Bounds from the relative motion of a pair: 5 electrons (3 up, 2 down) in a 3D trap at coupling 1.2

In the 3D continuum and in oscillator units, 5 electrons (3 up, 2 down) have H = Σ (pᵢ² + rᵢ²)/2 + Σ 1.2/rᵢⱼ, with ten pairs. Bound the lowest energy E.

Final and intermediate bounds are rounded outwards (lower ones down, upper ones up), with their coefficients rounded in the safe direction. Gaps come from the printed bounds.

1. Hall and Post's identity. Σ pᵢ² = ((Σ pᵢ)² + Σ (pᵢ − pⱼ)²)/5, and the same holds for positions. So H is the centre of mass, at 3/2, plus 2/5 of a sum over pairs of h = −∇² + r²/4 + 3/r. Total spin at least 1/2 makes at least 3·5·3/8 + 3/8 = 6 of the 10 pairs triplets on average, and those are odd in r. Odd levels lie higher, so that least number is the worst case.

2. The pair. If φu > 0 and Q = r(h − ε)(φu)/φ ≥ 0, then h ≥ ε at that angular momentum, by Barta's inequality. The polynomial u is the series solution of Q = 0, cut off and rounded down.
Even pairs are lowest at ℓ = 0.
ε = 3.29, φ = exp(−0.205r²): Q = −ru″ − (2 − 0.82r²)u′ + (3 − 2.06r + 0.0819r³)u.
Then u = 1 + 1.5r gives Q ≥ 2.44r − 1.86r² + 0.0819r³ + 0.122r⁴ ≥ r(r − 2.042)²(0.58014 + 0.122r), term by term.
Odd pairs are lowest at ℓ = 1.
ε = 3.92, φ = r·exp(−0.235r²): Q = −ru″ − (4 − 0.94r²)u′ + (3 − 1.57r + 0.0291r³)u.
Then u = 1 + 0.75r gives Q ≥ 0.68r − 0.473r² + 0.0291r³ + 0.0218r⁴ ≥ r(r − 2.29)²(0.1289 + 0.0218r), term by term.
Hence E ≥ 3/2 + 1.6·3.29 + 2.4·3.92 = 16.172.

3. A trial state. Fill the unit oscillator's orbitals, labelled by Cartesian quanta: (0,0,0) (1,0,0) (0,0,1) for spin up; (0,0,0) (0,1,0) for spin down. The pair distribution follows from the form factors ⟨a|e^(ik·r)|b⟩, quoted without e^(−x/2), where x = k²/2. Each mode contributes the Laguerre polynomial Lₙ(y) on the diagonal, and the squared modulus (m!/n!)y^(n−m)[Lₘ^(n−m)(y)]² between m < n quanta, with y half the square of that component of k. The squared form factors between different orbitals average to x/3 for (0,0,0)(1,0,0), (0,0,0)(0,0,1), (0,0,0)(0,1,0); x²/15 for (1,0,0)(0,0,1).
Averaged over directions, the square of the diagonal form factors' sum is 25 − 10x + x².
Exchange removes the sum of all squared moduli, 3 + 8x²/15 (spin up) and 2 + x²/5 (spin down).
Halving the rest, Σ⟨e^(ik·rᵢⱼ)⟩ = (10 − 5x + 2x²/15)e^(−x). By Fourier transformation, xʲe^(−x) adds to ⟨rˢ⟩ the Gaussian's value times (−s/2)(1 − s/2)…(j − 1 − s/2).
In Σ⟨1/rᵢⱼ⟩ the powers of x count as 1, 1/2, 3/4 times √(2/π), which gives (10 − 5/2 + 0.1)·√(2/π) ≤ 6.0640.
No particle can lose a quantum, so the centre of mass is in its ground state, and the relative motion has the oscillator energy 3 + 6 = 9, half of it kinetic.

4. The upper bound. Stretching only the relative coordinates by t gives ⟨H⟩ ≤ 3/2 + 9/(2t²) + 9t²/2 + 7.2768/t. At t = 1.18, E ≤ 17.165.

Result: 16.172 ≤ E ≤ 17.165. The gap is 14.9% of the trial energy's rise above the free level, 17.165 − 21/2 = 6.665. The pair's numerical solution, which guided each ε, would raise 16.172 to 16.466 (uncertified).

Second case. 5 electrons (3 up, 2 down) have H = Σ (pᵢ² + rᵢ²)/2 + Σ 2/rᵢⱼ, with ten pairs.

1. Hall and Post's identity. Σ pᵢ² = ((Σ pᵢ)² + Σ (pᵢ − pⱼ)²)/5, and the same holds for positions. So H is the centre of mass, at 3/2, plus 2/5 of a sum over pairs of h = −∇² + r²/4 + 5/r. Total spin at least 1/2 makes at least 3·5·3/8 + 3/8 = 6 of the 10 pairs triplets on average, and those are odd in r.

2. The pair.
Even pairs are lowest at ℓ = 0.
ε = 4.13, φ = exp(−0.16r²): Q = −ru″ − (2 − 0.64r²)u′ + (5 − 3.17r + 0.1476r³)u.
Then u = 1 + 2.5r gives Q ≥ 9.33r − 6.33r² + 0.147r³ + 0.369r⁴ ≥ r(r − 2.263)²(1.8170 + 0.369r), term by term.
ε = 4.34, φ = exp(−0.23r²): Q = −ru″ − (2 − 0.92r²)u′ + (5 − 2.96r + 0.0384r³)u.
Then u = 1 + 2.5r + 1.59r² gives Q ≥ 2.85r² − 1.743r³ + 0.096r⁴ + 0.06105r⁵ ≥ r²(r − 2.61)²(0.4146 + 0.06105r), term by term.
Odd pairs are lowest at ℓ = 1.
ε = 4.70, φ = r·exp(−0.21r²): Q = −ru″ − (4 − 0.84r²)u′ + (5 − 2.6r + 0.0736r³)u.
Then u = 1 + 1.25r gives Q ≥ 3.65r − 2.2r² + 0.0736r³ + 0.092r⁴ ≥ r(r − 2.57)²(0.5464 + 0.092r), term by term.
ε = 4.807, φ = r·exp(−0.245r²): Q = −ru″ − (4 − 0.98r²)u′ + (5 − 2.357r + 0.0099r³)u.
Then u = 1 + 1.25r + 0.3893r² gives Q ≥ 0.22525r² − 0.14466r³ + 0.012375r⁴ + 0.0038540r⁵ ≥ r²(r − 2.626)²(0.032616 + 0.0038540r), term by term.
The first polynomials give E ≥ 3/2 + 1.6·4.13 + 2.4·4.70 = 19.388, and the last E ≥ 3/2 + 1.6·4.34 + 2.4·4.807 ≥ 19.980.

3. A trial state. As in the last case.

4. The upper bound. Stretching only the relative coordinates by t gives ⟨H⟩ ≤ 3/2 + 9/(2t²) + 9t²/2 + 12.128/t. At t = 1.29, E ≤ 21.095.

Result: 19.980 ≤ E ≤ 21.095. Relative to the trial energy's rise above the free level, 21.095 − 21/2 = 10.595, the gaps are 16.1% (first polynomial) and 10.5% (last polynomial). The pair's numerical solution would raise 19.980 to 20.089 (uncertified).

Third case. 5 electrons (3 up, 2 down) have H = Σ (pᵢ² + rᵢ²)/2 + Σ 2.8/rᵢⱼ, with ten pairs.

1. Hall and Post's identity. Σ pᵢ² = ((Σ pᵢ)² + Σ (pᵢ − pⱼ)²)/5, and the same holds for positions. So H is the centre of mass, at 3/2, plus 2/5 of a sum over pairs of h = −∇² + r²/4 + 7/r. Total spin at least 1/2 makes at least 3·5·3/8 + 3/8 = 6 of the 10 pairs triplets on average, and those are odd in r.

2. The pair.
Even pairs are lowest at ℓ = 0.
ε = 4.9, φ = exp(−0.14r²): Q = −ru″ − (2 − 0.56r²)u′ + (7 − 4.06r + 0.1716r³)u.
Then u = 1 + 3.5r gives Q ≥ 20.4r − 12.3r² + 0.171r³ + 0.600r⁴ ≥ r(r − 2.521)²(3.1962 + 0.600r), term by term.
ε = 5.14, φ = exp(−0.205r²): Q = −ru″ − (2 − 0.82r²)u′ + (7 − 3.91r + 0.0819r³)u.
Then u = 1 + 3.5r + 3.43r² gives Q ≥ 0.01r + 13.19r² − 7.705r³ + 0.2866r⁴ + 0.2809r⁵ ≥ r²(r − 2.703)²(1.8051 + 0.2809r), term by term.
ε = 5.239, φ = exp(−0.24r²): Q = −ru″ − (2 − 0.96r²)u′ + (7 − 3.799r + 0.0196r³)u.
Then u = 1 + 3.5r + 3.450r² + 1.184r³ gives Q ≥ 0.001r + 0.0055r² + 1.8250r³ − 1.0195r⁴ + 0.06762r⁵ + 0.023206r⁶ ≥ r³(r − 2.977)²(0.20578 + 0.023206r), term by term.
Odd pairs are lowest at ℓ = 1.
ε = 5.40, φ = r·exp(−0.185r²): Q = −ru″ − (4 − 0.74r²)u′ + (7 − 3.55r + 0.1131r³)u.
Then u = 1 + 1.7r gives Q ≥ 0.2 + 8.35r − 4.78r² + 0.113r³ + 0.192r⁴ ≥ r(r − 2.692)²(1.1467 + 0.192r), term by term.
ε = 5.55, φ = r·exp(−0.225r²): Q = −ru″ − (4 − 0.9r²)u′ + (7 − 3.3r + 0.0475r³)u.
Then u = 1 + 1.75r + 0.895r² gives Q ≥ 2.065r² − 1.295r³ + 0.08312r⁴ + 0.04251r⁵ ≥ r²(r − 2.601)²(0.30425 + 0.04251r), term by term.
The first polynomials give E ≥ 3/2 + 1.6·4.9 + 2.4·5.40 = 22.3, and the last E ≥ 3/2 + 1.6·5.239 + 2.4·5.55 ≥ 23.20.

3. A trial state. As in the last case.

4. The upper bound. Stretching only the relative coordinates by t gives ⟨H⟩ ≤ 3/2 + 9/(2t²) + 9t²/2 + 16.980/t. At t = 1.4, E ≤ 24.75.

Result: 23.20 ≤ E ≤ 24.75. Relative to the trial energy's rise above the free level, 24.75 − 21/2 = 14.25, the gaps are 17.2% (first polynomial) and 10.9% (last polynomial). The pair's numerical solution would raise 23.20 to 23.37 (uncertified).